Enclosing the natural occupation numbers of nitrite

Nitrite, NO₂⁻, lies in the yz plane, with z pointing from N along the bisector of its two equal bonds. It has N–O = 1.26 Å and ∠ONO = 116°. Ĥ is the Coulomb Hamiltonian of 10 electrons (14 more are frozen) in 9 orbitals: 3b₂² 1b₁² 4b₂² 1a₂² 6a₁² of Hartree–Fock (RHF) in aug-cc-pVDZ, and the span of their 4 most occupied MP2 natural virtuals. Its rounded integrals define a finite-basis problem, not the continuum one. Energies are in mEh, with totals counted from E(RHF) = −204.120 Eh. The Fock levels are 3b₂ −430 (78% on O), 1b₁ −388 (58% on O), 4b₂ −213 (100% on O), 1a₂ −189 (100% on O), 6a₁ −161 (66% on O), 2b₁ 504 (55% on N), 5b₂ 989 (54% on N), 7a₁ 995 and 8a₁ 1095. Percentages are uncertified weights of orbitals on sets of like atoms and, below, of vectors in excitations i → a of the RHF determinant (only the largest are listed).

ψ is the lowest of 1374 ¹A₁ states (in C₂v), and n₁ ≥ … ≥ n₉ are the eigenvalues of its spin-summed one-electron density matrix. Given sharp floors L under its energy and β under the next level, bound them from the energies E and occupations of trial states φ: configuration interaction with at most a given number of unpaired electrons, the seniority. Bounds are rounded outwards. Widths are taken from the printed bounds; other table entries, intermediate steps and diagnostics use unrounded values.

As an exception, sums of occupations come from their rounded bounds. The margin (±) from Weyl's inequality is rounded up.

The second ¹A₁ level (64% 1b₁ → 2b₁), rounded down, is β = 416. A verified Cholesky factorization of Ĥ − β plus a rank-one term proves that only ψ lies below it (this step needs the whole matrix, and is not timed below). A converged Temple bound gives L ≈ −118.229. By Eckart, the angle between φ and ψ has sin²θ ≤ (E − L)/(β − L). Half of any orbital's occupation is a probability, sin²α, and no measurement separates two states by more than their angle, so α moves by at most θ. By min–max this holds for each n_k.

Seniority 4 lies 0.92167 above L, so θ ≤ arcsin √(0.92167/534.229) ≈ 0.04155. Its n₆ = 0.0739 has α = 0.1934, so ψ's lies between 2 sin²(0.1934 − θ) and 2 sin²(0.1934 + θ), in [0.045, 0.109]. Its n₅ = 1.9497 has α = 1.4116, so ψ's lies between 2 sin²(1.4116 − θ) and 2 sin²(1.4116 + θ), in [1.920, 1.973]. Weyl's inequality with the trace distance gives only n₆ = 0.0739 ± 0.0831, which does not even prove it positive. The last column divides by the uncertified true n₆ = 0.0744.
φ | dimension | ms to find φ | E − L | θ ≤ | true θ (uncertified) | n₅ of φ | of ψ | n₆ of φ | of ψ | width/n₆
RHF | 1 | <0.1 | 118 | 0.490 | 0.27 | 2 | [1.557, 2] | 0 | [0, 0.443] | 6.0
seniority 0 | 126 | 0.6 | 71.5 | 0.375 | 0.21 | 1.9611 | [1.515, 2] | 0.0556 | [0, 0.533] | 7.2
seniority 2 | 371 | 5 | 66.8 | 0.362 | 0.20 | 1.9534 | [1.515, 2] | 0.0632 | [0, 0.529] | 7.1
seniority 4 | 1031 | 81 | 0.922 | 0.0416 | 0.017 | 1.9497 | [1.920, 1.973] | 0.0739 | [0.045, 0.109] | 0.86
seniority 6 | 1346 | 170 | 0.407 | 0.0277 | 0.011 | 1.9497 | [1.930, 1.966] | 0.0742 | [0.054, 0.097] | 0.58

With seniority 6's θ ≤ 0.0277:
occupation | φ's natural orbital | in φ | α | in ψ
n₁ | 91% 4b₂ | 1.9832 | 1.4790 | [1.971, 1.992]
n₂ | 100% 6a₁ | 1.9790 | 1.4680 | [1.966, 1.989]
n₃ | 91% 3b₂ | 1.9787 | 1.4674 | [1.965, 1.989]
n₄ | 100% 1b₁ | 1.9773 | 1.4640 | [1.964, 1.988]
n₅ | 100% 1a₂ | 1.9497 | 1.4115 | [1.930, 1.966]
n₆ | 100% 2b₁ | 0.0742 | 0.1938 | [0.054, 0.097]
n₇ | 100% 5b₂ | 0.0249 | 0.1119 | [0.014, 0.039]
n₈ | 71% 7a₁ | 0.0186 | 0.0966 | [0.009, 0.031]
n₉ | 71% 8a₁ | 0.0145 | 0.0853 | [0.006, 0.026]

The weak occupations, from n₆ on, add up to [0.08, 0.20], while 10 less the others gives [0.07, 0.21]. Between 0.02 and 1.98, a common rule for choosing active orbitals, lie n₅ to n₆, and 7 others remain undecided. Lowering L by 0.1 would widen n₆ to [0.052, 0.100], by 1 to [0.040, 0.118] and by 10 to [0.006, 0.214].

Varying N–O, with new orbitals, seniority 6 gives:
N–O | E − L | β − L | θ ≤ | n₅ of φ | of ψ | n₆ of φ | of ψ
1.10 Å | 0.219 | 714 | 0.0176 | 1.9633 (1a₂) | [1.953, 1.973] | 0.0504 (2b₁) | [0.039, 0.062]
1.26 Å | 0.407 | 534 | 0.0277 | 1.9497 (1a₂) | [1.930, 1.966] | 0.0742 (2b₁) | [0.054, 0.097]
1.70 Å | 0.683 | 232 | 0.0543 | 1.9001 (3b₂) | [1.847, 1.942] | 0.1121 (2b₁) | [0.067, 0.168]